Entropy of a five-state model with exclusions on the square lattice

Each site of the infinite square lattice is in one of the states a, b, c, d, e. Nearest neighbours may not form the pairs be, cd, dd or ee, in either order. All allowed configurations have weight 1. Bound κ = lim Z^(1/N), where Z sums these weights on a rectangle of N sites with free boundaries. The entropy per site is ln κ.

Bounds are rounded outwards (lower ones down, upper ones up), and the gaps between them come from the printed numbers.

Let λₙ and μₙ be the growth factors of Z per row on an open strip and on a cylinder, with rows of n sites. Building Z column by column instead uses a matrix S that is symmetric, because the weights are mirror symmetric. Rayleigh's principle for S, with half of a strip as trial vector, gives κ^(n−m) ≥ λₙ/λₘ for odd m < n, and tr Sⁿ gives κⁿ ≤ μₙ for even n (Calkin–Wilf).

Each growth factor is the top eigenvalue of a transfer matrix T. Rows equivalent under spatial symmetry or exchanging b with c and d with e form one class. Entry (i, j) sums the weights of all rows of class j that can follow one of class i. Rows that are forbidden, or that nothing can follow, are left out.

Strip of 1, on a, b, d: T = [1 2 2; 1 2 1; 1 1 1] has the characteristic factor x³ − 4x² + 1, so λ₁ ≈ 3.9354.
Strip of 2, on aa, ab, ad, bb, bc, bd, de: T = [1 4 4 2 2 4 2; 1 4 3 2 2 3 1; 1 3 3 1 1 2 1; 1 4 2 2 2 2 0; 1 4 2 2 2 2 1; 1 3 2 1 1 2 1; 1 2 2 0 1 2 1] maps (23, 20, 15, 17, 18, 14, 11) to (311, 271, 202, 231, 242, 187, 150), so 187/14 ≤ λ₂ ≤ 150/11. Numerically, λ₂ ≈ 13.500. Closing it changes nothing, so μ₂ = λ₂.
Cylinder of 3, on aaa, aab, aad, abb, abc, abd, ade, bbb, bbc, bbd: T = [1 6 6 6 6 12 6 2 6 6; 1 6 5 6 6 10 4 2 6 5; 1 5 5 4 4 8 4 1 3 3; 1 6 4 6 6 8 2 2 6 4; 1 6 4 6 6 8 3 2 6 4; 1 5 4 4 4 7 3 1 3 3; 1 4 4 2 3 6 3 0 2 2; 1 6 3 6 6 6 0 2 6 3; 1 6 3 6 6 6 2 2 6 3; 1 5 3 4 4 6 2 1 3 3] maps (46, 42, 31, 38, 39, 29, 22, 34, 35, 27) to (1866, 1706, 1259, 1546, 1568, 1177, 895, 1386, 1430, 1095), so 1568/39 ≤ μ₃ ≤ 1430/35. Numerically, μ₃ ≈ 40.593.

Each eigenvalue lies between a Rayleigh quotient and the largest ratio (Tv)ᵢ/vᵢ of a positive vector (Collatz–Wielandt), and what follows uses those enclosures unrounded, or the exact values. The table takes the best m, and gives the least gap so far in ln κ over the entropy, Δ ≈ 1.24 per site. The time at n = 5 includes finding μ₅.
n | m | κ ≥ | κ ≤ | gap/Δ | time
2 | 1 | 3.4303 | 3.6743 | 5.5% | <0.01 s
3 | 1 | 3.4507 | – | 5.1% | <0.01 s
4 | 3 | 3.4714 | 3.4841 | 0.29% | 0.02 s
5 | 3 | 3.4716 | – | 0.29% | 0.09 s
6 | 5 | 3.4719 | 3.4736 | 0.039% | 0.5 s
7 | 5 | 3.4719 | – | 0.039% | 0.5 s
8 | 7 | 3.47198 | 3.47224 | 0.0060% | 15 s

Parity matters here: μ₃^(1/3) = 3.437 is below κ. The trial vector may also weight the states a, b, c, d, e along each side of the strip: (10, 9, 9, 7, 7) lifts √(λ₃/λ₁) from 3.4507 to 3.4711, and (6, 6, 6, 5, 5) lifts √(λ₅/λ₃) from 3.47167 to 3.47196.

Altogether 1.244725 ≤ ln κ ≤ 1.244800. With activities exp(∓0.02) for state a, μ₈ gives κ ≤ 3.44756 and κ ≤ 3.49738. By convexity, with κ ≥ 3.47198, its share ρ of the sites obeys 0.352 ≤ ρ ≤ 0.365.